Building the Kantorovich potential of three electrons on 6 sites of a kagome lattice

A finite lattice model has three electrons, at most one per site. Along two unit vectors at 60°, the sites are A (3,0), B (0,1), C (1,1), D (2,1), E (3,1), F (3,2):

       A
  B C D E
         F

The Coulomb pair energy 100/r is rounded to w = 100, 58, 50, 38, 33, 28 at squared distances r² = 1, 3, 4, 7, 9, 13. The mean occupations are ρ = A 0.4, B 0.6, C 0.6, D 0.6, E 0.6, F 0.2. A plan is a mixture of configurations (lists of occupied sites) with these means, and V is the least mean repulsion of any plan. No quantum state with these occupations has less.

The pair energies are
   B   C   D   E   F
A 38  58 100 100  50
B    100  50  33  28
C        100  50  38
D            100  58
E                100

Given any potential u on the sites, call a configuration's repulsion minus its sum of u its net energy. If c is the lowest of the 20 net energies, averaging gives V ≥ c + Σ u_i ρ_i. Start from the Fermi–Amaldi potential, 2/3 of Σ_{j≠i} w_ij ρ_j, rounded: u = A 125, B 87, C 121, D 134, E 113, F 103. The lowest is ACF, with c = 146 − 125 − 121 − 103 = −203, so V ≥ −203 + 343.6 = 140.6.

If every lowest configuration has at most k electrons in a set S, but ρ(S) > k, raising u on S by δ gains δ(ρ(S) − k), until a fuller configuration ties. Each step scans many sets for an S with a large gain. It lists the configurations that are lowest, then one that ties with them soonest and its present net energy. A site written twice counts double, and is raised by 2δ.
1. S = ABCDE has ρ = 2.8 but gets 2 from ACF. ABD has 3 there, at 188 − 125 − 87 − 134 = −158, so δ = 45. Now u = (170, 132, 166, 179, 158, 103), c = −293, V ≥ 176.6.
2. S = CD has ρ = 1.2 but gets 1 from ABD, ACF. ACD has 2 there, at 258 − 170 − 166 − 179 = −257, so δ = 36. Now u = (170, 132, 202, 215, 158, 103), c = −329, V ≥ 183.8.
3. S = BC has ρ = 1.2 but gets 1 from ABD, ACD, ACF. BCE has 2 there, at 183 − 132 − 202 − 158 = −309, so δ = 20. Now u = (170, 152, 222, 215, 158, 103), c = −349, V ≥ 187.8.
4. S = DEF has ρ = 1.4 but gets 1 from ABD, ACD, ACF, BCE. CDE has 2 there, at 250 − 222 − 215 − 158 = −345, so δ = 4. Now u = (170, 152, 222, 219, 162, 107), c = −353, V ≥ 189.4.
5. S = ABDEEFF has ρ = 3.2 but gets at most 3 from ABD, ACD, ACF, BCE, CDE. BDE has 4 there, at 183 − 152 − 219 − 162 = −350, so δ = 3. Now u = (173, 155, 222, 222, 168, 113), c = −362, V ≥ 190.

The lowest configurations can now be mixed into ρ, and such a plan attains the bound:
probability | configuration | repulsion | sum of u
0.2 | ABD | 38 + 100 + 50 = 188 | 550
0.2 | ACF | 58 + 50 + 38 = 146 | 508
0.2 | BCE | 100 + 33 + 50 = 183 | 545
0.2 | BDE | 50 + 33 + 100 = 183 | 545
0.2 | CDE | 100 + 50 + 100 = 250 | 612
Hence V = 0.2·188 + 0.2·146 + 0.2·183 + 0.2·183 + 0.2·250 = 190, which is 67.8 below the mean field, Σ_{i<j} w_ij ρ_i ρ_j = 257.8. Relative to that 67.8, the gap was 73% initially, 20% after step 1, 3.2% after step 3 and 0.88% after step 4.

An error in the potential leaves the bound valid, at this price:
change | a lowest configuration | change in c | change in Σ u_i ρ_i | loss
u_B + 5 | ABD | −5 | 3 | 2
u_B − 5 | ACF | 0 | −3 | 3
u_C + 5 | ACF | −5 | 3 | 2
u_C − 5 | ABD | 0 | −3 | 3
u_D + 5 | ABD | −5 | 3 | 2
u_D − 5 | ACF | 0 | −3 | 3
u_E + 5 | BCE | −5 | 3 | 2
u_E − 5 | ABD | 0 | −3 | 3